Sums of squares for a spin-½ chain with XZX, YXY and Z terms

Each site n ∈ ℤ has a spin ½, with Pauli matrices Xₙ, Yₙ, Zₙ, and

H = Σₙ [−XₙZₙ₊₁Xₙ₊₂ − YₙXₙ₊₁Yₙ₊₂ + 0.75 Zₙ].

Bound the ground-state energy per site, e, by writing H as a constant plus squares.

Bounds are rounded outwards (lower ones down, upper ones up), but values after ≈ are rounded to the nearest. Gaps come from the printed numbers, unless stated otherwise.

Term by term, e ≥ −2.75. Anticommuting terms do better: (−X₁Z₂X₃ − Y₁X₂Y₃ + 0.75Z₁)² = 2.5625, so e ≥ −√2.5625 ≥ −1.601.

A square A†A has a nonnegative mean, and a Pauli string's lies in [−1, 1]. Write ≃ for equality once summed over translates.
A = 11 + 3Z₁ + 3Z₃ − 7X₁Z₂X₃ − 7Y₁X₂Y₃ has A†A = 237 + 66Z₁ + 66Z₃ + 18Z₁Z₃ − 154X₁Z₂X₃ − 154Y₁X₂Y₃ ≃ 237 + 132Z₁ + 18Z₁Z₃ − 154X₁Z₂X₃ − 154Y₁X₂Y₃.
B = 3 + Z₃ − Z₁Z₃ − 2Y₂X₃Y₄ − 2X₃Z₄X₅ has B†B = 19 − 2Z₁ + 6Z₃ − 6Z₁Z₃ − 12Y₂X₃Y₄ − 12X₃Z₄X₅ ≃ 19 + 4Z₁ − 6Z₁Z₃ − 12X₁Z₂X₃ − 12Y₁X₂Y₃.
The summand of H is then ≃ (1/192) A†A + (1/64) B†B − 49/32 − (1/96) X₁Z₂X₃ − (1/96) Y₁X₂Y₃, so e ≥ −49/32 − 1/96 − 1/96 = −149/96 ≈ −1.5521.

Matrix-product states of bond dimension χ give e ≤ −1.140 (χ = 2), −1.239 (χ = 4), −1.267 (χ = 8), −1.271 (χ = 16) and −1.272 (χ = 32). From its unrounded means, the best has ⟨A†A⟩ = 39.2 and ⟨B†B⟩ = 4.1. With their weights these contribute 0.204 + 0.064 = 0.268 to its excess of about 0.280 over −149/96, and the leftover strings the rest. The best product state found has −0.953, which puts the correlation energy at about 0.319. Gaps to −1.272 below are fractions of that.

A semidefinite program finds the best squares built from all strings, of limited length, in a window of sites, with leftover terms of H bounded by their size:

most factors | most sites spanned | window | strings | e ≥ | gap | time
1 | 1 | 4 | 13 | −2.75 | 463% | 0.01 s
1 | 1 | 12 | 37 | −2.75 | 463% | 0.02 s
2 | 2 | 4 | 40 | −1.573 | 94% | 0.02 s
2 | 2 | 10 | 112 | −1.525 | 79% | 0.3 s
2 | 3 | 6 | 100 | −1.446 | 55% | 0.2 s
3 | 3 | 4 | 112 | −1.522 | 78% | 0.1 s
3 | 3 | 6 | 208 | −1.377 | 33% | 2 s
2 | 3 | 10 | 184 | −1.421 | 47% | 2 s

So −1.377 ≤ e ≤ −1.272. The lower bound comes from the row (3, 3, 6), by a separate certificate that is not printed. The row (2, 3, 6) falls from −1.446 to −1.471 when the squares may not use XₙXₙ₊₁ anywhere, −1.462 without Yₙ, −1.459 without YₙXₙ₊₁, −1.459 without XₙYₙ₊₁, −1.454 without Xₙ and −1.452 without YₙYₙ₊₂. Dropping XₙZₙ₊₁ or ZₙXₙ₊₁ alone widens its unrounded gap by under 2%. Other strings, which it uses no more than these, were not tested.

uncertified mean | best row's optimum | trial state
XₙZₙ₊₁Xₙ₊₂ | 0.594 | 0.546
YₙXₙ₊₁Yₙ₊₂ | 0.511 | 0.383
Zₙ | −0.363 | −0.457
ZₙZₙ₊₂ | 0.200 | 0.320